Ground-state bootstrap of a loop of four Josephson junctions

Superconducting islands 1, 2 and 3 and the ground, 0, are joined by the junctions 1–2 (area 0.75), 1–3 (flux phase π/2), 2–0 (two pairs at a time) and 3–0. A junction of the default area, 1, has capacitance C and Josephson energy 4, in units of e²/2C. H = 4nᵀc⁻¹n + V, where c is the capacitance matrix in units of C, nⱼ = −i ∂/∂φⱼ counts Cooper pairs, with no cut-off, and
  V = −4 cos φ₃ + 4 sin(φ₁ − φ₃) − 3 cos(φ₁ − φ₂) − 4 cos 2φ₂.
Bound the ground energy E₀ on both sides.

Bounds are rounded outwards (lower ones down, upper ones up). Gaps and growth factors come from the printed numbers.

Here c = [1.75, −0.75, −1; −0.75, 1.75, 0; −1, 0, 2], so the charging energy is (56n₁² + 48n₁n₂ + 56n₁n₃ + 40n₂² + 24n₂n₃ + 40n₃²)/13. The ground state is invariant under (φ₁, φ₂, φ₃) → (−φ₁ + π, −φ₂ + π, −φ₃). For an angle θ, write i[H, θ] = 2κm with [θ, m] = i, and V′ = i[m, V]. The stationarity of m sin tθ is the recursion 2κt⟨m cos tθ m⟩ = ⟨V′ sin tθ⟩ − ½κt³⟨cos tθ⟩. For instance, at t = 1:
  θ = φ₁ − φ₃: κ = 40/13, m = 0.7n₁ + 0.3n₂ − 0.3n₃, V′ = −1.2 sin φ₃ + 4 cos(φ₁ − φ₃) + 1.2 sin(φ₁ − φ₂) + 2.4 sin 2φ₂
    ⟨m cos θ m⟩ = (39⟨cos φ₁⟩ − 100⟨cos(φ₁ − φ₃)⟩ + 39⟨cos(φ₂ − φ₃)⟩ − 39⟨cos(φ₁ − 2φ₃)⟩ + 130⟨sin(2φ₁ − 2φ₃)⟩ − 39⟨cos(2φ₁ − φ₂ − φ₃)⟩ − 78⟨cos(φ₁ + 2φ₂ − φ₃)⟩ + 78⟨cos(φ₁ − 2φ₂ − φ₃)⟩)/400
  θ = φ₁ − φ₂: κ = 48/13, m = (2n₁ − n₂ + n₃)/3, V′ = (4 sin φ₃ + 4 cos(φ₁ − φ₃) + 9 sin(φ₁ − φ₂) − 8 sin 2φ₂)/3
    ⟨m cos θ m⟩ = (117 + 104⟨cos(φ₁ + φ₂)⟩ − 144⟨cos(φ₁ − φ₂)⟩ − 52⟨sin(φ₂ − φ₃)⟩ − 52⟨cos(φ₁ − φ₂ + φ₃)⟩ + 52⟨cos(φ₁ − φ₂ − φ₃)⟩ + 52⟨sin(2φ₁ − φ₂ − φ₃)⟩ − 117⟨cos(2φ₁ − 2φ₂)⟩ − 104⟨cos(φ₁ − 3φ₂)⟩)/576

For a real periodic F, H is the local energy ε = (H exp F)/exp F plus a positive form in the operators ∂ⱼ − ∂ⱼF. Take
  F = 0.63 cos φ₃ − 0.63 sin(φ₁ − φ₃) + 0.45 cos(φ₁ − φ₂) + 0.24 cos 2φ₂
  ∂₁F = −0.63 cos(φ₁ − φ₃) − 0.45 sin(φ₁ − φ₂)
  ∂₂F = 0.45 sin(φ₁ − φ₂) − 0.48 sin 2φ₂
  ∂₃F = −0.63 sin φ₃ + 0.63 cos(φ₁ − φ₃)
  ε = (−63360 + 11907 sin φ₁ − 67000 cos φ₃ − 8640 cos(φ₁ + φ₂) + 67000 sin(φ₁ − φ₃) − 43500 cos(φ₁ − φ₂) − 34000 cos 2φ₂ + 11340 sin(φ₂ − φ₃) + 19845 cos 2φ₃ − 11907 sin(φ₁ − 2φ₃) + 11340 cos(φ₁ − φ₂ + φ₃) − 11340 cos(φ₁ − φ₂ − φ₃) + 9072 cos(2φ₂ + φ₃) − 9072 cos(2φ₂ − φ₃) − 19845 cos(2φ₁ − 2φ₃) − 11340 sin(2φ₁ − φ₂ − φ₃) + 12150 cos(2φ₁ − 2φ₂) − 9072 sin(φ₁ + 2φ₂ − φ₃) + 9072 sin(φ₁ − 2φ₂ − φ₃) + 8640 cos(φ₁ − 3φ₂) + 11520 cos 4φ₂)/32500
A sum of squares proves ε ≥ −6.7, so E₀ ≥ −6.7.

At level L, an operator O combines products of up to L of V's exponentials, and of up to L − 1 with one nⱼ. Every state has ⟨O†O⟩ ≥ 0, and the ground state is stationary and has ⟨O†[H, O]⟩ ≥ 0 too. The least and greatest ⟨H⟩ that they allow bound E₀, by exactly checked semidefinite duals. The gap is from the lower bound to the best trial energy, relative to the energy gained from V, −E₀ ≈ 5.18.

L | operators | lower, from ⟨O†O⟩ alone | lower | upper | gap | seconds
1 | 12 | −7.19 | −6.61 | none | 0.28 | 0.1
2 | 68 | −5.35 | −5.269 | −0.21 | 0.017 | 13

Trial states give E₀ ≤ −3.41 (a product state) and E₀ ≤ −5.179 (all |nⱼ| ≤ 9). With constraints left out at level 2:

restriction | lower | distance from the best trial energy grows by
no new operator uses φ₁ − φ₃ | −5.76 | ×6.5
no new operator uses 2φ₂ | −5.45 | ×3.0
no new operator uses φ₃ | −5.76 | ×6.5

The constraints bound other means too. The last two columns are uncertified.

mean of | certified at level 2, with ⟨H⟩ ≤ the trial energy | an optimum of ⟨O†O⟩ ≥ 0 at level 1 | product state
cos(φ₁ − φ₂) | [0.48, 0.62] | 0.69 | 0.28
sin(φ₁ − φ₃) | [−0.701, −0.612] | −0.73 | −0.41
cos 2φ₂ | [0.24, 0.37] | 0.48 | 0.33
cos φ₃ | [0.612, 0.701] | 0.73 | 0.72

Second-order perturbation theory gives −7.07, which is provably too low. The harmonic approximation min V + ½Σω, with min V ≈ −13.650 and ω ≈ 5.24, 5.39, 10.14, gives −3.265, which is provably too high.